Is the CCSD density matrix that of any state? H₂BS⁻ with B–S at 3 Å, (10e, 9o)

The model geometry is planar C2v, with these bond lengths in Å: B–S 1.74; each B–H 1.24. Angle: H1–B–H2 113°. From there B–S is set to 3 Å, the pieces moving rigidly. H is the Coulomb Hamiltonian of 10 electrons in the 9 natural orbitals of a ¹A₁ CASSCF/cc-pVDZ solution, with 7 inner orbitals (4 a₁, 1 b₁, 2 b₂) kept full. This finite model is defined by its integrals in double precision, and its lower bounds say nothing about the continuum.

Orbitals (C2v labels; main atomic weights):
1 (a₁): S 3s
2 (a₁): σ(B–H); H 1s 50%, B 2s 40%
3 (b₂): σ(B–H); H 1s 53%, B 2p 46%
4 (b₁): S 3pπ
5 (a₁): σ(B–S); S 3p 53%, B 2p 32%
6 (a₁): σ*(B–S); S 3p 46%, B 2p 34%
7 (b₁): B 2pπ
8 (b₂): σ*(B–H); B 2p 47%, H 1s 46%
9 (a₁): σ*(B–H); H 1s 47%, B 2s 28%

The determinant Φ with occupations |222220000⟩ lies at −423.2182 hartree. E is H's lowest singlet eigenvalue, in millihartree (mEh) from there, and −E will be called the correlation energy. Which positivity conditions do the CCSD moments break, and does that take the CCSD energy below E?

Energy bounds are rounded outwards (lower ones down, upper ones up), and the Hartree–Fock, MP2, CCSD and CCSD(T) energies towards E. The bounds' gaps, and the percentages that follow, come from the printed numbers.

⟨H⟩ is linear in the one- and two-electron density matrices (the moments), so its minimum under conditions that every state obeys is a lower bound, here certified in interval arithmetic. The minimizing moments are called the optimum. With annihilators a, occupations n = a†a and their total N, ⟨B†B⟩ ≥ 0 for any linear combination B of monomials aa (D), a†a† (Q) or a†a (G). For aaa (T1) or a†aa (T2), the three-electron terms cancel in ⟨B†B + BB†⟩ ≥ 0. The moments are spin-invariant, and obey the sum rules ⟨X(N − 10)⟩ = ⟨XS_z⟩ = 0 for X = 1 or a†a.

Full CI (1,436 ¹A₁ functions) gives a state Ψ with the leading weights |222220000⟩ 0.834, |222202000⟩ 0.079, |222111100⟩ 0.041, |222020200⟩ 0.0061, |211220011⟩ 0.0058, |222102100⟩ 0.0037. Ψ proves E ≤ −112.39 and is numerically exact, so a lower bound's gap to that is its own slack. MP2, CCSD (iterated from the CISD amplitudes) and CCSD(T) are floating-point values for the same H, on the restricted Hartree–Fock solution that Φ relaxes to. Its HOMO–LUMO gap is 0.36 hartree. In mEh from Φ, it lies at −12.25, MP2 at −72.59, CCSD at −109.23 and CCSD(T) at −110.81.

The CCSD moments are symmetrized matrix elements between its left (Λ) and right states. They obey the sum rules and give its energy, but since the two states differ, squares need not be positive. Like the optima, they are uncertified. In this selection, n with no arrow counts both spins, and S is an orbital's spin.
rounded mean of | Ψ | CCSD | DQG+T1+T2 | DQG
n₁ | 1.998 | 1.999 | 1.998 | 1.998
n₂ | 1.977 | 1.979 | 1.976 | 1.966
n₃ | 1.975 | 1.976 | 1.974 | 1.967
n₄ | 1.930 | 1.967 | 1.871 | 1.859
n₅ | 1.776 | 1.776 | 1.761 | 1.739
n₆ | 0.225 | 0.224 | 0.242 | 0.264
n₇ | 0.077 | 0.040 | 0.136 | 0.150
n₈ | 0.020 | 0.019 | 0.021 | 0.027
n₉ | 0.020 | 0.019 | 0.021 | 0.029
a†₆↑a†₆↓a₅↓a₅↑ | −0.260 | −0.283 | −0.252 | −0.273
a†₇↑a†₇↓a₄↓a₄↑ | −0.074 | −0.046 | −0.089 | −0.108
a†₈↑a†₈↓a₃↓a₃↑ | −0.062 | −0.062 | −0.062 | −0.072
S₄·S₇ | −0.032 | −0.016 | −0.060 | −0.055
S₅·S₆ | −0.031 | −0.021 | −0.034 | −0.044

An eigenvalue is the least value of a condition's mean square over B with coefficients of norm 1. For the CCSD moments:
condition | eigenvalue | its operator B
D | −0.00084 | 0.69 a₇↓a₆↑ + 0.69 a₇↑a₆↓ − 0.10 a₇↓a₅↑ − 0.10 a₇↑a₅↓ + …
Q | −0.00089 | 0.67 a†₄↑a†₅↓ + 0.67 a†₄↓a†₅↑ + 0.21 a†₄↑a†₆↓ + 0.21 a†₄↓a†₆↑ + 0.11 a†₅↑a†₇↓ + …
G | −0.0021 | 0.68 a†₄↑a₇↑ + 0.68 a†₄↓a₇↓ − 0.17 a†₅↑a₆↑ − 0.17 a†₅↓a₆↓ + …
T1 | −0.0010 | 0.68 a₇↑a₆↑a₄↓ − 0.62 a₇↓a₆↑a₄↑ − 0.31 a₇↓a₇↑a₅↑ + …
T2 | −0.0038 | 0.39 n₆↑a₅↑ + 0.33 n₆↓a₅↑ − 0.30 a†₅↓a₆↓a₆↑ + 0.28 n₇↓a₅↑ + 0.25 n₇↑a₅↑ + …

CCSD violates D, for example on orbitals 4 [S 3pπ], 5 [σ(B–S)], 6 [σ*(B–S)] and 7 [B 2pπ]. Take B₁ = a₅↑a₄↑ and B₂ = a₇↑a₆↑.
rounded mean of | Ψ | CCSD
B₁†B₁ = n₄↑n₅↑ | 0.8628 | 0.8744
B₂†B₂ = n₆↑n₇↑ | 0.0104 | 0.0028
B₁†B₂ = a†₄↑a†₅↑a₇↑a₆↑ | 0.0693 | 0.0530
In the last column the cross term's size exceeds the Cauchy–Schwarz limit √(0.8744×0.0028) = 0.0495. For B = B₁ − 14B₂, ⟨B†B⟩ = 0.8744 + 196×0.0028 − 28×0.0530 = −0.0608, against 0.9608 in Ψ.

CCSD violates Q, for example on orbitals 4 [S 3pπ], 5 [σ(B–S)], 6 [σ*(B–S)] and 7 [B 2pπ]. Take B₁ = a†₆↑a†₇↑ and B₂ = a†₄↑a†₅↑.
rounded mean of | Ψ | CCSD
B₁†B₁ = (1−n₆↑)(1−n₇↑) = 1 − n₆↑ − n₇↑ + n₆↑n₇↑ | 0.8592 | 0.8710
B₂†B₂ = (1−n₄↑)(1−n₅↑) = 1 − n₄↑ − n₅↑ + n₄↑n₅↑ | 0.0096 | 0.0028
B₁†B₂ = a₇↑a₆↑a†₄↑a†₅↑ = a†₄↑a†₅↑a₇↑a₆↑ | 0.0693 | 0.0530
In the last column the cross term's size exceeds the Cauchy–Schwarz limit √(0.8710×0.0028) = 0.0494. For B = B₁ − 14B₂, ⟨B†B⟩ = 0.8710 + 196×0.0028 − 28×0.0530 = −0.0642, against 0.8004 in Ψ.

CCSD violates G, for example on orbitals 4 [S 3pπ], 5 [σ(B–S)], 6 [σ*(B–S)] and 7 [B 2pπ]. Take B₁ = a†₇↑a₄↓, B₂ = a†₅↑a₆↓ and B₃ = a†₄↑a₇↓.
rounded mean of | Ψ | CCSD
B₁†B₁ = n₄↓(1−n₇↑) = n₄↓ − n₄↓n₇↑ | 0.9379 | 0.9670
B₂†B₂ = (1−n₅↑)n₆↓ = n₆↓ − n₅↑n₆↓ | 0.0871 | 0.0940
B₃†B₃ = (1−n₄↑)n₇↓ = n₇↓ − n₄↑n₇↓ | 0.0114 | 0.0034
B₁†B₂ = a†₄↓a₇↑a†₅↑a₆↓ = −a†₄↓a†₅↑a₇↑a₆↓ | 0.0370 | 0.0382
B₁†B₃ = a†₄↓a₇↑a†₄↑a₇↓ = −a†₄↑a†₄↓a₇↓a₇↑ | 0.0738 | 0.0465
B₂†B₃ = a†₆↓a₅↑a†₄↑a₇↓ = −a†₄↑a†₆↓a₇↓a₅↑ | 0.0145 | 0.0143
For B = B₁ + 2B₂ − 18B₃, the last column gives ⟨B†B⟩ = 0.9670 + 4×0.0940 + 324×0.0034 + 4×0.0382 − 36×0.0465 − 72×0.0143 = −0.1062, against 1.4271 in Ψ.

CCSD violates T1, for example on orbitals 1 [S 3s], 4 [S 3pπ], 5 [σ(B–S)], 6 [σ*(B–S)] and 7 [B 2pπ]. Take B₁ = a₅↑a₄↑a₁↑ and B₂ = a₇↑a₆↑a₁↑ (braces are anticommutators).
rounded mean of | Ψ | CCSD
{B₁†, B₁} = n₁↑n₄↑n₅↑ + (1−n₁↑)(1−n₄↑)(1−n₅↑) = 1 − n₁↑ − n₄↑ − n₅↑ + n₁↑n₄↑ + n₁↑n₅↑ + n₄↑n₅↑ | 0.8621 | 0.8737
{B₂†, B₂} = n₁↑n₆↑n₇↑ + (1−n₁↑)(1−n₆↑)(1−n₇↑) | 0.0104 | 0.0029
{B₁†, B₂} = [n₁↑ + (1−n₁↑)]a†₄↑a†₅↑a₇↑a₆↑ = a†₄↑a†₅↑a₇↑a₆↑ | 0.0693 | 0.0530
In the last column the cross term's size exceeds the Cauchy–Schwarz limit √(0.8737×0.0029) = 0.0503. For B = B₁ − 14B₂, ⟨B†B + BB†⟩ = 0.8737 + 196×0.0029 − 28×0.0530 = −0.0419, against 0.9601 in Ψ.

CCSD violates T2, for example on orbitals 1 [S 3s], 4 [S 3pπ], 5 [σ(B–S)], 6 [σ*(B–S)] and 7 [B 2pπ]. Take B₁ = a†₁↓a₇↑a₆↑, B₂ = a†₅↓a₄↑a₁↑ and B₃ = a†₁↓a₅↑a₄↑, with {B₁†, B₂} = 0.
rounded mean of | Ψ | CCSD
{B₁†, B₁} = (1−n₁↓)n₆↑n₇↑ + n₁↓(1−n₆↑)(1−n₇↑) = n₁↓ − n₁↓n₆↑ − n₁↓n₇↑ + n₆↑n₇↑ | 0.8592 | 0.8710
{B₂†, B₂} = n₁↑n₄↑(1−n₅↓) + (1−n₁↑)(1−n₄↑)n₅↓ | 0.0929 | 0.1011
{B₃†, B₃} = (1−n₁↓)n₄↑n₅↑ + n₁↓(1−n₄↑)(1−n₅↑) | 0.0102 | 0.0034
{B₁†, B₃} = [(1−n₁↓) + n₁↓]a†₆↑a†₇↑a₅↑a₄↑ = a†₆↑a†₇↑a₅↑a₄↑ | 0.0693 | 0.0530
{B₂†, B₃} = [n₄↑ + (1−n₄↑)]a†₁↑a†₁↓a₅↓a₅↑ = a†₁↑a†₁↓a₅↓a₅↑ | 0.0074 | 0.0078
For B = B₁ + B₂ − 14B₃, the last column gives ⟨B†B + BB†⟩ = 0.8710 + 0.1011 + 196×0.0034 − 28×0.0530 − 28×0.0078 = −0.0639, against 0.8037 in Ψ.

The lower bounds L are:
conditions | L | gap over −E | seconds
DQ | −626.96 | 458% | 0.1
DQG | −133.34 | 19% | 0.3
DQG+T1 | −123.21 | 9.6% | 0.6
DQG+T1+T2 | −115.56 | 2.8% | 4.0
Each comes with an identity ⟨H⟩ − L = a sum of squares, which holds for any moments that obey the sum rules. Split by condition, the certificates found give, in mEh:
certificate | moments | D | Q | G | T1 | T2 | rounding | ⟨H⟩ − L
DQ | Ψ | 187.21 | 327.36 | – | – | – | 0.00 | 514.57
DQ | CCSD | 188.36 | 329.37 | – | – | – | 0.00 | 517.73
DQG | Ψ | 1.71 | 2.82 | 16.42 | – | – | 0.00 | 20.95
DQG | CCSD | 1.67 | 3.00 | 19.44 | – | – | 0.00 | 24.11
DQG+T1 | Ψ | 0.41 | 0.41 | 6.00 | 3.99 | – | 0.01 | 10.82
DQG+T1 | CCSD | 0.48 | 0.48 | 8.27 | 4.75 | – | 0.00 | 13.98
DQG+T1+T2 | Ψ | 0.03 | 0.08 | 0.16 | 0.00 | 2.89 | 0.01 | 3.17
DQG+T1+T2 | CCSD | 0.09 | 0.30 | 0.49 | 0.00 | 5.44 | 0.01 | 6.33

CCSD is at least 3.16 mEh above E (about 2.8% of −E), although no state has its moments. CCSD(T) is at least 1.58 mEh above E (about 1.4% of −E). MP2 is at least 39.80 mEh above E (about 35% of −E).